Three strictly correlated electrons in a dome-shaped dot

In the continuous plane, three electrons have a density ρ ∝ (1 − r²/4) for r < 2. Pairs at distance d repel with w = 1/d − 1/√(d² + 16). V is the least mean repulsion of any plan, a joint distribution of the 3 positions with density ρ.

Bounds on V are rounded outwards (lower ones down, upper ones up), and percentages come from the printed numbers unless stated otherwise.

A first bound uses only ∫r²ρ = 3·(4/3) = 4. As Σ_{i<j} d² = 3Σ|r_i|² − |Σr_i|², the mean d² of the 3 pairs is at most 1·4 = 4, and since w is falling and convex in d², V is at least 3 times w at that d²: V ≥ 0.829.

Upper bounds. The mean number N(r) within r is 1, 2 at r = 0.857, 1.30. Cut ρ into 1200 thin annuli of equal weight, deal them into 400 equally likely configurations, optimize each one's angles and rotate it at random. Placing electrons at N(r) = t, 1 + t, 2 + t for 0 < t < 1 gives V ≤ 1.01163, the zigzag t, 2 − t, 2 + t gives 0.97569, and annealing the deal gives 0.96602 (2 s).

Lower bounds. Suppose w ≥ g = u(r) + u(r′) + Σ_{l≤L} K_l(r, r′) cos lθ at all radii and mutual angles θ, where each kernel K_l is positive semidefinite. Summed over all pairs and self-pairs, its term is a sum of squared multipole moments, which average at least those of ρ (zero for l > 0). So V ≥ 2∫ρu + ½∬ρρK₀ − ½Σ∫ρK_l(r, r). A semidefinite program finds g in 16 radial splines, and interval arithmetic checks it everywhere, lowering it slightly where needed. Gaps to the best plan are relative to its repulsion:
L | unknowns | V ≥ | gap | time | g at r = r′ = 1.1
0 | 136 | 0.80036 | 17% | 6 s | 0.235
1 | 272 | 0.96520 | 0.085% | 7 s | 0.383 + 0.169 cos θ
2 | 408 | 0.96521 | 0.084% | 7 s | 0.385 + 0.171 cos θ
3 | 544 | no gain | 0.084% | 6 s | 0.384 + 0.170 cos θ
Terms of g under 0.0005 in size are left out.

So 0.96521 ≤ V ≤ 0.96602. What follows is uncertified. In the best plan, multipole fluctuations account for 28% of the unrounded gap (l = 0), 9% (l = 1) and 3% (l = 2). The rest is any other l, w − g on the plan's pairs, and discretization.

The bound's derivative approximates the Kantorovich potential v = δV/δρ; a trap −v would balance the repulsion. The last three columns are averages over the best plan, for an electron at r and for the count within r:
r | N(r) | ρ | v − v(1.7) | outward force | distance to nearest neighbour | count's variance
0.37 | 0.20 | 0.46 | 0.669 | 0.45 | 1.6 | 0.16
0.65 | 0.60 | 0.43 | 0.527 | 0.55 | 1.5 | 0.24
0.81 | 0.90 | 0.40 | 0.438 | 0.56 | 1.5 | 0.28
0.95 | 1.20 | 0.37 | 0.360 | 0.56 | 1.6 | 0.20
1.1 | 1.54 | 0.33 | 0.278 | 0.53 | 1.7 | 0.46
1.2 | 1.77 | 0.31 | 0.226 | 0.52 | 1.6 | 0.67
1.3 | 2.00 | 0.28 | 0.175 | 0.49 | 1.6 | 0.65
1.5 | 2.43 | 0.21 | 0.0823 | 0.44 | 1.7 | 0.50
1.7 | 2.77 | 0.13 | 0 | 0.38 | 1.8 | 0.18

How closely the rounded series for g follow w at r = r′ = 1.1 (rounded and not yet lowered, they can slightly exceed it):
θ | w | L = 1 | L = 2 | L = 3
15° | 3.233 | 0.546 | 0.550 | 0.548
30° | 1.509 | 0.529 | 0.533 | 0.531
45° | 0.943 | 0.503 | 0.506 | 0.504
60° | 0.668 | 0.468 | 0.471 | 0.469
75° | 0.510 | 0.427 | 0.429 | 0.428
90° | 0.410 | 0.383 | 0.385 | 0.384
105° | 0.344 | 0.339 | 0.341 | 0.340
120° | 0.299 | 0.299 | 0.300 | 0.299
150° | 0.250 | 0.237 | 0.237 | 0.237
180° | 0.235 | 0.214 | 0.214 | 0.214

Each program's dual is a relaxed pair distribution. In any plan 3 + 2⟨Σ_{i<j} cos lθ⟩ is a mean square, but these distributions need to keep it nonnegative only for l ≤ L:
l | L = 1 | L = 2 | L = 3 | plan
1 | 0.1 | 0.1 | 0.1 | 0.05
2 | 0.1 | 0.1 | 0.1 | 0.1
3 | 8 | 8 | 8 | 8
4 | 0.4 | 0.3 | 0.3 | 0.8
5 | 0.7 | 0.7 | 0.7 | 0.4
6 | 7 | 8 | 8 | 7

Some of the plan's configurations, as radii and angles from the outermost, with their repulsion before rounding:
1.6 at 0°, 1.5 at 128°, 0.26 at 246°: repulsion 0.883
1.4 at 0°, 1.4 at 118°, 0.45 at 240°: repulsion 0.962
1.7 at 0°, 0.97 at 113°, 0.59 at 252°: repulsion 0.957
2.0 at 0°, 0.77 at 107°, 0.71 at 254°: repulsion 0.913
1.8 at 0°, 0.81 at 109°, 0.69 at 253°: repulsion 0.939